Width of the second band of the optical superlattice 6 cos 8x − 8 cos 10x

An atom on the infinite line has H = −d²/dx² + V with V = 6 cos 8x − 8 cos 10x, of period π, in recoil units. Bound the width of band 2, counting the lowest as 1.

Bounds are rounded outwards (lower ones down, upper ones up). Percentages, and bounds on the width for this V, come from the printed numbers.

V is even, so by Floquet theory gap n lies between the levels aₙ and bₙ that grow out of cos nx and sin nx. Band 2 runs from max(a₁, b₁) to min(a₂, b₂), and bounding all four as below shows that these are a₁ and b₂. Subdividing the period proves V ≥ v = −13.3, against −14 from the amplitudes alone.

a₁ is the lowest level among cos x, cos 3x, cos 5x, …, where
V cos x = 3 cos 7x − cos 9x − 4 cos 11x
V cos 3x = 3 cos 5x − 4 cos 7x + 3 cos 11x − 4 cos 13x
V cos 5x = 3 cos 3x − 4 cos 5x + 3 cos 13x − 4 cos 15x
V cos 7x = 3 cos x − 4 cos 3x + 3 cos 15x − 4 cos 17x
V cos 9x = −cos x + 3 cos 17x − 4 cos 19x
Twice the mean of f(H − E)g, for f and g up to cos 9x, is the matrix

  [1 − E, 0, 0, 3, −1]
  [0, 9 − E, 3, −4, 0]
  [0, 3, 21 − E, 0, 0]
  [3, −4, 0, 49 − E, 0]
  [−1, 0, 0, 0, 81 − E]

At E = 0.8 its pivots in Gaussian elimination (exact in sign) are 0.200, 8.20, 19.1, 1.14 and −123. As one is negative, min–max gives a₁ < 0.8. On the omitted waves H − E ≥ q² + v − E, where q ≥ 11 is the wave number. So the Schur complement is at least the matrix minus Σ uuᵀ/(q² + v − E), with u each wave's column of couplings. For the lower bound take E = 0.63:

omitted | u | denominator
cos 11x | (−4, 3, 0, 0, 0) | 121 − 13.3 − 0.63 = 107.07
cos 13x | (0, −4, 3, 0, 0) | 169 − 13.3 − 0.63 = 155.07
cos 15x | (0, 0, −4, 3, 0) | 225 − 13.3 − 0.63 = 211.07
cos 17x | (0, 0, 0, −4, 3) | 289 − 13.3 − 0.63 = 275.07
cos 19x | (0, 0, 0, 0, −4) | 361 − 13.3 − 0.63 = 347.07

The entries that change are
(1, 1): 0.37 − 16/107.07 ≈ 0.22057
(1, 2): 0 + 12/107.07 ≈ 0.11208
(2, 2): 8.37 − 9/107.07 − 16/155.07 ≈ 8.18276
(2, 3): 3 + 12/155.07 ≈ 3.07738
(3, 3): 20.37 − 9/155.07 − 16/211.07 ≈ 20.23616
(3, 4): 0 + 12/211.07 ≈ 0.05685
(4, 4): 48.37 − 9/211.07 − 16/275.07 ≈ 48.26919
(4, 5): 0 + 12/275.07 ≈ 0.04363
(5, 5): 80.37 − 9/275.07 − 16/347.07 ≈ 80.29118

The pivots become 0.221, 8.13, 19.1, 3.47 and 19.1. As none is negative, a₁ ≥ 0.63.

b₂ is the lowest level among sin 2x, sin 4x, sin 6x, …, where
V sin 2x = −3 sin 6x + 4 sin 8x + 3 sin 10x − 4 sin 12x
V sin 4x = −3 sin 4x + 4 sin 6x + 3 sin 12x − 4 sin 14x
V sin 6x = −3 sin 2x + 4 sin 4x + 3 sin 14x − 4 sin 16x
V sin 8x = 4 sin 2x + 3 sin 16x − 4 sin 18x
V sin 10x = 3 sin 2x + 3 sin 18x − 4 sin 20x
Up to sin 10x the matrix is

  [4 − E, 0, −3, 4, 3]
  [0, 13 − E, 4, 0, 0]
  [−3, 4, 36 − E, 0, 0]
  [4, 0, 0, 64 − E, 0]
  [3, 0, 0, 0, 100 − E]

At E = 3.36 its pivots are 0.640, 9.64, 16.9, 14.9 and −8.45. As one is negative, b₂ < 3.36. For the lower bound take E = 3.21:

omitted | u | denominator
sin 12x | (−4, 3, 0, 0, 0) | 144 − 13.3 − 3.21 = 127.49
sin 14x | (0, −4, 3, 0, 0) | 196 − 13.3 − 3.21 = 179.49
sin 16x | (0, 0, −4, 3, 0) | 256 − 13.3 − 3.21 = 239.49
sin 18x | (0, 0, 0, −4, 3) | 324 − 13.3 − 3.21 = 307.49
sin 20x | (0, 0, 0, 0, −4) | 400 − 13.3 − 3.21 = 383.49

The entries that change are
(1, 1): 0.79 − 16/127.49 ≈ 0.66449996
(1, 2): 0 + 12/127.49 ≈ 0.09412503
(2, 2): 9.79 − 9/127.49 − 16/179.49 ≈ 9.63026477
(2, 3): 4 + 12/179.49 ≈ 4.06685609
(3, 3): 32.79 − 9/179.49 − 16/239.49 ≈ 32.67304930
(3, 4): 0 + 12/239.49 ≈ 0.05010648
(4, 4): 60.79 − 9/239.49 − 16/307.49 ≈ 60.70038593
(4, 5): 0 + 12/307.49 ≈ 0.03902566
(5, 5): 96.79 − 9/307.49 − 16/383.49 ≈ 96.71900868

The pivots become 0.664, 9.62, 17.0, 16.8 and 7.63. As none is negative, b₂ ≥ 3.21.

So 2.41 ≤ b₂ − a₁ ≤ 2.73. With other numbers of waves in each sector:

waves | a₁ | b₂ | uncertainty/width | time
1 | [−4.4, 1.1] | [2.6, 4.1] | 271% | 2 ms
2 | [0.55, 1.01] | [2.9, 4.1] | 64% | 2 ms
3 | [0.55, 1.01] | [3.13, 3.71] | 40% | 2 ms
4 | [0.63, 0.81] | [3.20, 3.45] | 17% | 2 ms
5 | [0.63, 0.80] | [3.21, 3.36] | 12% | 2 ms
6 | [0.65141, 0.65232] | [3.2302, 3.2333] | 0.16% | 2 ms
7 | [0.65143, 0.65206] | [3.2303, 3.2321] | 0.094% | 2 ms
8 | [0.65144, 0.65184] | [3.23041, 3.23066] | 0.025% | 2 ms
9 | [0.651463, 0.651519] | [3.23041, 3.23057] | 0.0084% | 2 ms
10 | [0.651464, 0.651511] | [3.230420, 3.230455] | 0.0032% | 2 ms
11 | [0.65146556, 0.65146581] | [3.23042190, 3.23042262] | 3.8×10⁻⁵% | 2 ms

The width therefore lies in [2.57895609, 2.57895706], about 86% of the free value 4 − 1.

A band's Wannier function is centred on x = 0 if its two edges have the same parity, and on π/2 otherwise (Kohn, Zak). Certified with up to 24 waves, and rounded outwards:

band | bottom | top | centre
1 | a₀ ≥ −0.645 | b₁ ≤ 0.063 | π/2
2 | a₁ ≥ 0.651 | b₂ ≤ 3.231 | π/2
3 | a₂ ≥ 3.292 | a₃ ≤ 7.733 | 0
4 | b₃ ≥ 8.036 | b₄ ≤ 12.188 | 0

Changing one amplitude:

amplitude of cos 10x | width of band 2
8 | [2.57, 2.58]
0 | [2.92, 2.93]
−4 | [2.76, 2.77]
−8 | [2.57, 2.58]
−16 | [2.15, 2.16]
−24 | [1.67, 1.68]